Freezing one spin at a time: a lower bound for an acyclic C₁₃H₁₅ anion in the Hubbard model

The neutral parent is C₁₃H₁₅, with the SMILES [CH2]C(C=CC(=C)C=C)=C(C=C)C=C. Its 13 carbons, numbered in that order, have one π orbital each, and the 12 bonds are 1–2–3–4–5–6, 7–8, 9–10–11, 12–13, 2–9, 5–7 and 9–12. The Hamiltonian is H = −t Σ hᵢⱼ + U Σ nᵢ↑nᵢ↓, where hᵢⱼ = Σσ (c†ᵢσ cⱼσ + h.c.) hops along a bond. Here t = 1 and U = 2, so energies are in units of t.

We bound E₀, the lowest energy of this finite lattice model with 14 π electrons, from below using only 13×13 matrices.

Bounds are rounded outwards (lower ones down, upper ones up), unless marked “about”. Gaps and percentages come from the printed numbers.

The Hückel levels are ±2.1726, ±1.8971, ±1.3442, ±1, ±0.8266, ±0.4367 and 0, so 14 free electrons close a shell below a gap of 0.4367. Minimizing the one-body part and the interaction separately gives about −13.35. From above, the best determinant found, which breaks spin symmetry with |n↑ − n↓| up to 0.59, gives −7.839 and a matrix-product state of bond dimension 200 gives E₀ ≤ −8.834, a correlation energy of 0.995.

Every multiplet has a state with seven electrons of each spin. Write H = H↑ + H↓, where H↑ has the up spins' one-body terms and half of the interaction. The down electrons don't move in H↑ (a Falicov–Kimball model), so its minimum is found by freezing them on seven atoms, raising those by 1, and filling the lowest seven levels. H↓ has the same minimum. There are 1,716 patterns, in 1,044 symmetry classes, and all were bounded in interval arithmetic in 0.1 s. These are the lowest eight and the highest two. A bond is cut if just one of its ends holds a frozen electron.

frozen on | equivalent patterns | bonds cut | moving electrons there | energy ≥
{2, 4, 5, 6, 7, 10, 12} | 1 | 9 | 2.40 | −4.7764
{2, 3, 4, 6, 7, 10, 12} | 1 | 10 | 2.46 | −4.7359
{2, 3, 4, 5, 8, 10, 12} | 1 | 9 | 2.46 | −4.7330
{2, 4, 5, 6, 8, 10, 12} | 1 | 10 | 2.46 | −4.7328
{2, 4, 6, 7, 8, 10, 12} | 1 | 11 | 2.49 | −4.7243
{2, 4, 6, 7, 9, 10, 12} | 1 | 9 | 2.42 | −4.7181
{1, 2, 3, 5, 8, 10, 12} | 1 | 10 | 2.44 | −4.7105
{2, 4, 5, 7, 8, 10, 12} | 1 | 9 | 2.50 | −4.6936
{1, 2, 6, 9, 10, 11, 13} | 2 | 4 | not unique | −3.9590
{1, 6, 9, 10, 11, 12, 13} | 1 | 3 | not unique | −3.9300

With {2, 4, 5, 6, 7, 10, 12} frozen, the filled levels are −1.705, −1.164, −0.868, −0.618, −0.422 and 0 (twice), and the next is 1.180. Before rounding, the filled levels add up to the table's first energy, so E₀ ≥ 2×(−4.7764) = −9.5528. That closes 84% of the distance from −13.35 to the upper bound and leaves 72% of the correlation energy.

Nothing yet makes the frozen and the moving electrons share one density, as the two spins do at Sᶻ = 0 in any multiplet. Adding Σ wᵢ(nᵢ↑ − nᵢ↓) to H↑ and subtracting it from H↓ leaves H unchanged, and keeps the halves mirror images. A moving electron now pays wᵢ and a frozen one −wᵢ. The table gives mean densities per spin and atom for the pattern above, each rounded on its own, and tuned values of w, with w₁ = 0.

equivalent atoms | frozen | moving | trial state | w
1 | 0 | 0.82 | 0.58 | 0
2 | 1 | 0.34 | 0.54 | −0.12
3 | 0 | 0.72 | 0.50 | −0.08
4 | 1 | 0.30 | 0.52 | −0.08
5 | 1 | 0.52 | 0.50 | −0.11
6 | 1 | 0.29 | 0.51 | −0.03
7 | 1 | 0.32 | 0.50 | −0.1
8 | 0 | 0.76 | 0.50 | −0.07
9 | 0 | 0.72 | 0.62 | −0.06
10, 12 | 1 | 0.31 | 0.54 | −0.12
11, 13 | 0 | 0.79 | 0.58 | −0.03

lowest patterns now | bonds cut | filled levels' sum ≥ | Σw over the pattern | energy ≥
{2, 4, 6, 7, 9, 11, 13} | 11 | −5.0206 | −0.45 | −4.5706
{1, 3, 4, 6, 7, 11, 12} | 9 | −5.0080 | −0.44 | −4.5680
{1, 2, 4, 6, 7, 11, 12} | 10 | −5.0477 | −0.48 | −4.5677
{2, 4, 6, 7, 9, 11, 12} | 10 | −5.1055 | −0.54 | −4.5655
{2, 3, 5, 8, 9, 11, 13} | 10 | −5.0653 | −0.5 | −4.5653
{1, 3, 4, 6, 7, 10, 12} | 10 | −5.0938 | −0.53 | −4.5638

So E₀ ≥ 2×(−4.5706) = −9.1412, and the gap shrinks by 57%, to 31% of the correlation energy. For other U and electron numbers N the same steps give:

U | N | a lowest pattern at w = 0 | bonds cut | E₀ ≥ | with tuned w | E₀ ≤ (determinant)
−4 | 14 | {1, 3, 5, 8, 9, 11, 13} | 12 | −36.029 | −35.746 | −33.574
0.5 | 14 | {2, 4, 5, 6, 7, 10, 12} | 9 | −13.687 | −13.557 | −13.450
4 | 14 | {2, 4, 5, 6, 7, 10, 12} | 9 | −5.396 | −4.828 | −2.416
8 | 14 | {2, 4, 5, 6, 7, 10, 12} | 9 | 0.803 | 1.414 | 4.010
16 | 14 | {2, 4, 5, 6, 7, 10, 12} | 9 | 10.470 | 10.922 | 13.140
2 | 12 | {1, 3, 8, 9, 11, 13} | 9 | −11.553 | −11.142 | −9.839
2 | 16 | {2, 3, 4, 5, 7, 9, 10, 12} | 5 | −6.280 | −5.600 | −4.533